Enclosing the natural occupation numbers of thymine

Thymine, C₅H₆N₂O₂, has the SMILES Cc1c[nH]c(=O)[nH]c1=O, whose order numbers its heavy atoms. Its heavy atoms are held planar, with these (x, y, z) in Å and their images under x → −x: C1 (0, 0.24, −2.24), C2 (0, 0.12, −0.74), C3 (0, 1.18, 0.10), N4 (0, 1.04, 1.47), C5 (0, −0.18, 2.13), O6 (0, −0.29, 3.35), N7 (0, −1.25, 1.25), C8 (0, −1.23, −0.16), O9 (0, −2.27, −0.79), H on C1 (0.88, −0.26, −2.67), H on C1 (0, 1.28, −2.55). The other hydrogens lie on the outer bisectors, with C–H = 1.09 Å and N–H = 1.01 Å. π means odd in x. Ĥ is the Coulomb Hamiltonian of 8 of its 12 valence π electrons (58 electrons in all are frozen) in 8 orbitals: π₃² π₄² π₅² π₆² of Hartree–Fock (RHF) in 6-31G, and the 4 virtual π combinations closest to the STO-3G space. Its rounded integrals define a finite-basis problem, not the continuum one. Energies are in mEh, with totals counted from E(RHF) = −451.301 Eh. The Fock levels are π₃ −564 (22% on O9), π₄ −512 (25% on N4), π₅ −429 (46% on N7), π₆ −351 (37% on C2), π₇ 164 (37% on C3), π₈ 218 (47% on C5), π₉ 359 (25% on C8) and π₁₀ 662 (49% on H). Percentages are uncertified weights of orbitals on atoms (all H together) and, below, of vectors in excitations i → a of the RHF determinant (only the largest are listed).

ψ is the lowest of 1764 ¹A′ states (in Cs), and n₁ ≥ … ≥ n₈ are the eigenvalues of its spin-summed one-electron density matrix. Given sharp floors L under its energy and β under the next level, bound them from the energies E and occupations of trial states φ: the normalized Møller–Plesset wavefunctions through a given order. Bounds are rounded outwards. Widths are taken from the printed bounds; other table entries, intermediate steps and diagnostics use unrounded values.

As an exception, sums of occupations come from their rounded bounds. The margin (±) from Weyl's inequality is rounded up.

The second ¹A′ level (74% π₆ → π₇), rounded down, is β = 255. A verified Cholesky factorization of Ĥ − β plus a rank-one term proves that only ψ lies below it (this step needs the whole matrix, and is not timed below). A converged Temple bound gives L ≈ −49.9031. By Eckart, the angle between φ and ψ has sin²θ ≤ (E − L)/(β − L). Half of any orbital's occupation is a probability, sin²α, and no measurement separates two states by more than their angle, so α moves by at most θ. By min–max this holds for each n_k.

Order 2 lies 1.5123 above L, so θ ≤ arcsin √(1.5123/304.903) ≈ 0.07049. Its n₅ = 0.0399 has α = 0.1417, so ψ's lies between 2 sin²(0.1417 − θ) and 2 sin²(0.1417 + θ), in [0.010, 0.089]. Its n₄ = 1.9593 has α = 1.4277, so ψ's lies between 2 sin²(1.4277 − θ) and 2 sin²(1.4277 + θ), in [1.910, 1.990]. Weyl's inequality with the trace distance gives only n₅ = 0.0399 ± 0.141, which does not even prove it positive. The last column divides by the uncertified true n₅ = 0.0579.
φ | dimension | ms to find φ | E − L | θ ≤ | true θ (uncertified) | n₄ of φ | of ψ | n₅ of φ | of ψ | width/n₅
RHF | 1 | <0.1 | 49.9 | 0.417 | 0.24 | 2 | [1.672, 2] | 0 | [0, 0.328] | 5.7
order 1 | 153 | 2 | 7.52 | 0.158 | 0.10 | 1.9782 | [1.865, 2] | 0.0214 | [0, 0.134] | 2.3
order 2 | 1195 | 4 | 1.51 | 0.0705 | 0.048 | 1.9593 | [1.910, 1.990] | 0.0399 | [0.010, 0.089] | 1.4
order 3 | 1747 | 5 | 0.325 | 0.0327 | 0.022 | 1.9495 | [1.927, 1.968] | 0.0498 | [0.031, 0.073] | 0.73
order 4 | 1764 | 6 | 0.0713 | 0.0153 | 0.010 | 1.9450 | [1.934, 1.955] | 0.0544 | [0.044, 0.065] | 0.36
order 6 | 1764 | 8 | 0.00357 | 0.00343 | 0.0022 | 1.9423 | [1.9399, 1.9446] | 0.0574 | [0.0551, 0.0597] | 0.079
order 8 | 1764 | 10 | 0.000196 | 0.000802 | 0.00054 | 1.9418 | [1.9413, 1.9424] | 0.0579 | [0.0573, 0.0584] | 0.019

With order 8's θ ≤ 0.000802:
occupation | φ's natural orbital | in φ | α | in ψ
n₁ | 75% π₃ | 1.99318 | 1.51237 | [1.99299, 1.99337]
n₂ | 90% π₄ | 1.98009 | 1.47086 | [1.97977, 1.98042]
n₃ | 86% π₅ | 1.96872 | 1.44541 | [1.96832, 1.96912]
n₄ | 83% π₆ | 1.94184 | 1.39943 | [1.9413, 1.9424]
n₅ | 93% π₇ | 0.05785 | 0.17091 | [0.0573, 0.0584]
n₆ | 91% π₈ | 0.03289 | 0.12859 | [0.03248, 0.03330]
n₇ | 90% π₉ | 0.02350 | 0.10861 | [0.02315, 0.02385]
n₈ | 99% π₁₀ | 0.00192 | 0.03100 | [0.00182, 0.00203]

The weak occupations, from n₅ on, add up to [0.1147, 0.1176], while 8 less the others gives [0.1146, 0.1177]. Between 0.02 and 1.98, a common rule for choosing active orbitals, lie n₃ to n₇, and n₂ remains undecided. Lowering L by 0.1 would widen n₅ to [0.046, 0.071], by 1 to [0.025, 0.103] and by 10 to [0, 0.236].